Five charged spinless bosons on a sphere around a monopole

Five charged spinless bosons move on a continuous sphere of radius R = 1.5 bohr, pierced evenly by one flux quantum (all Landau levels, no Zeeman term). In units of R and ħ²/mR², and with kinetic momenta π, H = Σ½πᵢ² + ΣV over ten pairs, with V = 1.5/r along the chord r. E is the lowest level with L = 5/2.

Bounds are rounded outwards (lower ones down, upper ones up). Gaps come from the printed numbers.

Shells l = 1/2, 3/2, 5/2, 7/2, … have energies 0.25, 1.75, 4.25, 7.75, … This symmetry first occurs in the configuration (1/2)⁵, and has 1, 1, 2, 1, 2, 4, 2, … multiplets at kinetic energies 1.25, 2.75, 4.25, 5.25, 5.75, 6.75, 7.25, … So r ≤ 2 gives E ≥ 1.25 + 10 × 0.75 = 8.75.

In Legendre polynomials 1/r = ΣPₖ and r = 4/3 − (4/5)P₁ − (4/21)P₂ − … By exchange symmetry and angular momentum J, that state and the first of some other symmetries have these numbers of pairs.
pair | J | ⟨1/r⟩ = ⟨P₀⟩ + ⟨P₁⟩ + … | ⟨r⟩ | L = 5/2 | L = 3/2 | L = 7/2 | L = 1/2
(1/2)², symmetric | 1 | 1 + 1/9 = 10/9 | 56/45 | 10 | 6 | 6 | 6
(1/2)(3/2), symmetric | 1 | 1 − 2/9 + 1/5 = 44/45 | 464/315 | 0 | 3 | 0 | 15/4
(1/2)(3/2), symmetric | 2 | 1 + 2/5 + 1/25 = 36/25 | 176/175 | 0 | 1 | 4 | 1/4
For L = 5/2, first order is 1.25 + 1.5 × (11.1111), so E ≤ 17.917. Bazley's V ≥ Π(ΠV⁻¹Π)⁻¹Π, with Π projecting on this configuration, puts 1/⟨r⟩ for ⟨1/r⟩, giving 1.25 + 1.5 × (8.0357) ≈ 13.304, but the untouched levels start at 2.75, so only that much is proved.

Projecting V + c on all products under a kinetic cut leaves the others above cut − 10c. For example 1/(V + 0.6) ≈ 0.561 − 0.246P₁ − 0.0991P₂ − 0.0524P₃ − … Against Rayleigh–Ritz there, relative to the Coulomb shift 13.6:
cut | multiplets | c | lower | upper | gap | time
4.25 | 2 | 0 | 4.250 | 16.038 | 87% | 4 ms
5.75 | 5 | 0 | 5.750 | 15.673 | 73% | 10 ms
8.25 | 13 | 0 | 8.250 | 15.237 | 51% | 30 ms
10.25 | 29 | 0 | 10.250 | 15.048 | 35% | 70 ms
13.25 | 60 | 0 | 13.250 | 14.931 | 12% | 0.16 s
17.25 | 140 | 0.2 | 14.441 | 14.862 | 3.1% | 0.57 s
21.75 | 294 | 0.6 | 14.505 | 14.827 | 2.4% | 5.0 s (with set-up for all rows)
At the last cut c = 0 would give 14.476. Altogether 14.505 ≤ E ≤ 14.827. In the trial state's main configurations, the projected (and trial) state has weight 0.564 (0.518) in (1/2)⁵, 0.325 (0.331) in (1/2)⁴(3/2), 0.027 (0.035) in (1/2)²(3/2)³, 0.022 (0.028) in (1/2)⁴(5/2) and 0.026 (0.028) in (1/2)³(3/2)², and its pairs average P₁ ≈ −0.116 (−0.124), P₂ ≈ −0.036 (−0.046) and P₃ ≈ −0.009 (−0.014).

The same method encloses those other symmetries' lowest levels.
symmetry | first in | first order | lowest level | against E
L = 3/2 | (1/2)⁴(3/2) | 2.75 + 1.5 × (6.6667 + 2.9333 + 1.4400) ≈ 19.310 | [16.35, 17.04] | 1.523 to 2.535 above
L = 7/2 | (1/2)⁴(3/2) | 2.75 + 1.5 × (6.6667 + 5.7600) ≈ 21.390 | [17.00, 17.60] | 2.173 to 3.095 above
L = 1/2 | (1/2)⁴(3/2) | 2.75 + 1.5 × (6.6667 + 3.6667 + 0.3600) ≈ 18.790 | [16.17, 16.95] | 1.343 to 2.445 above